The curvature of the energy in N for hard-core bosons on a graph of seven sites and 14 bonds

The bonds ⟨ij⟩ are 1–2, 1–3, 1–4, 1–5, 2–3, 2–4, 2–5, 3–6, 3–7, 4–6, 4–7, 5–6, 5–7, 6–7. N bosons, at most one to a site, have H = Σ [V nᵢnⱼ − t(bᵢ†bⱼ + bⱼ†bᵢ)]. With E(N) the lowest eigenvalue, is G = E(N + 1) + E(N − 1) − 2E(N) positive?
  (a) N = 4; t = 2 on 1–2, 6–7 and 3 elsewhere; V = 3 on 1–2, 6–7 and 1 elsewhere
  (b) N = 4; t = 3; V = 8

Bounds are rounded outwards (lower ones down, upper ones up). Percentages come from the rounded numbers as printed.

(a) Take N = 3. No off-diagonal element is positive, so by Perron–Frobenius some ground state is nonnegative and has every symmetry. Up to the site permutations (1 6 2 7), (1 2), (3 4) and (3 5), the amplitudes (with their weights) are ψ₁ on 1110000 (6), ψ₂ on 1100010 (4), ψ₃ on 1011000 (12), ψ₄ on 1010010 (12), ψ₅ on 0011100 (1). The weight w counts the configurations that share an amplitude. H is symmetric for the squared norm Σ wψ², and ⟨H⟩ = Σ wψ(Hψ)/Σ wψ². On the amplitudes, H acts as
  (Hψ)₁ = 5ψ₁ − 6ψ₂ − 12ψ₃
  (Hψ)₂ = −9ψ₁ + ψ₂ − 18ψ₄
  (Hψ)₃ = −6ψ₁ − 12ψ₄ − 3ψ₅
  (Hψ)₄ = −6ψ₂ − 12ψ₃ − 2ψ₄
  (Hψ)₅ = −36ψ₃
For any positive ψ, the lowest level is a weighted average of the entry-by-entry ratios Hψ/ψ, as the overlap of ψ with that nonnegative ground state shows. So the least ratio is a lower bound (Barta), while ⟨H⟩ is an upper bound. ψ = (14, 21, 20, 19, 34) gives Hψ = (−296, −447, −414, −404, −720), with ratios of about −21.14, −21.29, −20.7, −21.26, −21.18. The least gives E(3) ≥ −149/7 ≥ −21.2858, and ⟨H⟩ = (−24864 − 37548 − 99360 − 92112 − 24480)/(1176 + 1764 + 4800 + 4332 + 1156) ≤ −21.0435.

Take N = 4. The amplitudes (with their weights) are ψ₁ on 1111000 (6), ψ₂ on 1110010 (12), ψ₃ on 1100011 (1), ψ₄ on 1011100 (4), ψ₅ on 1011010 (12). Now
  (Hψ)₁ = 7ψ₁ − 12ψ₂ − 6ψ₄
  (Hψ)₂ = −6ψ₁ + 4ψ₂ − 3ψ₃ − 12ψ₅
  (Hψ)₃ = −36ψ₂ + 6ψ₃
  (Hψ)₄ = −9ψ₁ + ψ₄ − 18ψ₅
  (Hψ)₅ = −12ψ₂ − 6ψ₄
ψ = (8, 10, 15, 14, 11) gives Hψ = (−148, −185, −270, −256, −204), with ratios of about −18.5, −18.5, −18, −18.29, −18.55. The least gives E(4) ≥ −204/11 ≥ −18.5455, and ⟨H⟩ = (−7104 − 22200 − 4050 − 14336 − 26928)/(384 + 1200 + 225 + 784 + 1452) ≤ −18.4469.

Take N = 5. The amplitudes (with their weights) are ψ₁ on 1111100 (2), ψ₂ on 1111010 (12), ψ₃ on 1110011 (3), ψ₄ on 1011110 (4). Now
  (Hψ)₁ = 9ψ₁ − 18ψ₂
  (Hψ)₂ = −3ψ₁ + 7ψ₂ − 6ψ₃ − 6ψ₄
  (Hψ)₃ = −24ψ₂ + 10ψ₃
  (Hψ)₄ = −18ψ₂ + 2ψ₄
ψ = (12, 13, 15, 18) gives Hψ = (−126, −143, −162, −198), with ratios −10.5, −11, −10.8, −11. The least gives E(5) ≥ −11, and ⟨H⟩ = (−3024 − 22308 − 7290 − 14256)/(288 + 2028 + 675 + 1296) ≤ −10.9349.

Hence G ≥ −11 − 21.2858 − 2·(−18.4469) = 4.608 and G ≤ −10.9349 − 21.0435 − 2·(−18.5455) = 5.1126, a range of 10% of the uncertified numerical value 4.913. So G > 0, and at any chemical potential μ strictly between 2.8389 and 7.4469, E − μN is lower at N = 4 than at 3 or 5.

(b) Take N = 3. Up to the site permutations (1 6 2 7), (1 2), (3 4) and (3 5), the amplitudes (with their weights) are ψ₁ on 1110000 (6), ψ₂ on 1100010 (4), ψ₃ on 1011000 (12), ψ₄ on 1010010 (12), ψ₅ on 0011100 (1). Now
  (Hψ)₁ = 24ψ₁ − 6ψ₂ − 12ψ₃
  (Hψ)₂ = −9ψ₁ + 5ψ₂ − 18ψ₄
  (Hψ)₃ = −6ψ₁ + 13ψ₃ − 12ψ₄ − 3ψ₅
  (Hψ)₄ = −6ψ₂ − 12ψ₃ + 10ψ₄
  (Hψ)₅ = −36ψ₃
ψ = (7, 17, 12, 12, 37) gives Hψ = (−78, −194, −141, −126, −432), with ratios of about −11.14, −11.41, −11.75, −10.5, −11.68. The least gives E(3) ≥ −47/4 = −11.75, and ⟨H⟩ = (−3276 − 13192 − 20304 − 18144 − 15984)/(294 + 1156 + 1728 + 1728 + 1369) = −2836/251 ≤ −11.2988.

Take N = 4. The amplitudes (with their weights) are ψ₁ on 1111000 (6), ψ₂ on 1110010 (12), ψ₃ on 1100011 (1), ψ₄ on 1011100 (4), ψ₅ on 1011010 (12). Now
  (Hψ)₁ = 40ψ₁ − 12ψ₂ − 6ψ₄
  (Hψ)₂ = −6ψ₁ + 29ψ₂ − 3ψ₃ − 12ψ₅
  (Hψ)₃ = −36ψ₂ + 16ψ₃
  (Hψ)₄ = −9ψ₁ + 21ψ₄ − 18ψ₅
  (Hψ)₅ = −12ψ₂ − 6ψ₄ + 26ψ₅
ψ = (7, 12, 37, 17, 12) gives Hψ = (34, 51, 160, 78, 66), with ratios of about 4.86, 4.25, 4.32, 4.59, 5.5. The least gives E(4) ≥ 17/4 = 4.25, and ⟨H⟩ = (1428 + 7344 + 5920 + 5304 + 9504)/(294 + 1728 + 1369 + 1156 + 1728) = 1180/251 ≤ 4.7012.

Take N = 5. The amplitudes (with their weights) are ψ₁ on 1111100 (2), ψ₂ on 1111010 (12), ψ₃ on 1110011 (3), ψ₄ on 1011110 (4). Now
  (Hψ)₁ = 56ψ₁ − 18ψ₂
  (Hψ)₂ = −3ψ₁ + 53ψ₂ − 6ψ₃ − 6ψ₄
  (Hψ)₃ = −24ψ₂ + 48ψ₃
  (Hψ)₄ = −18ψ₂ + 42ψ₄
ψ = (14, 19, 28, 33) gives Hψ = (442, 599, 888, 1044), with ratios of about 31.57, 31.53, 31.71, 31.64. The least gives E(5) ≥ 599/19 ≥ 31.5263, and ⟨H⟩ = (12376 + 136572 + 74592 + 137808)/(392 + 4332 + 2352 + 4356) ≤ 31.6085.

Hence G ≥ 31.5263 − 11.75 − 2·4.7012 = 10.3739 and G ≤ 31.6085 − 11.2988 − 2·4.25 = 11.8097, a range of 13% of the numerical value 10.921. So G > 0, and at any chemical potential μ strictly between 16.4512 and 26.8251, E − μN is lower at N = 4 than at 3 or 5.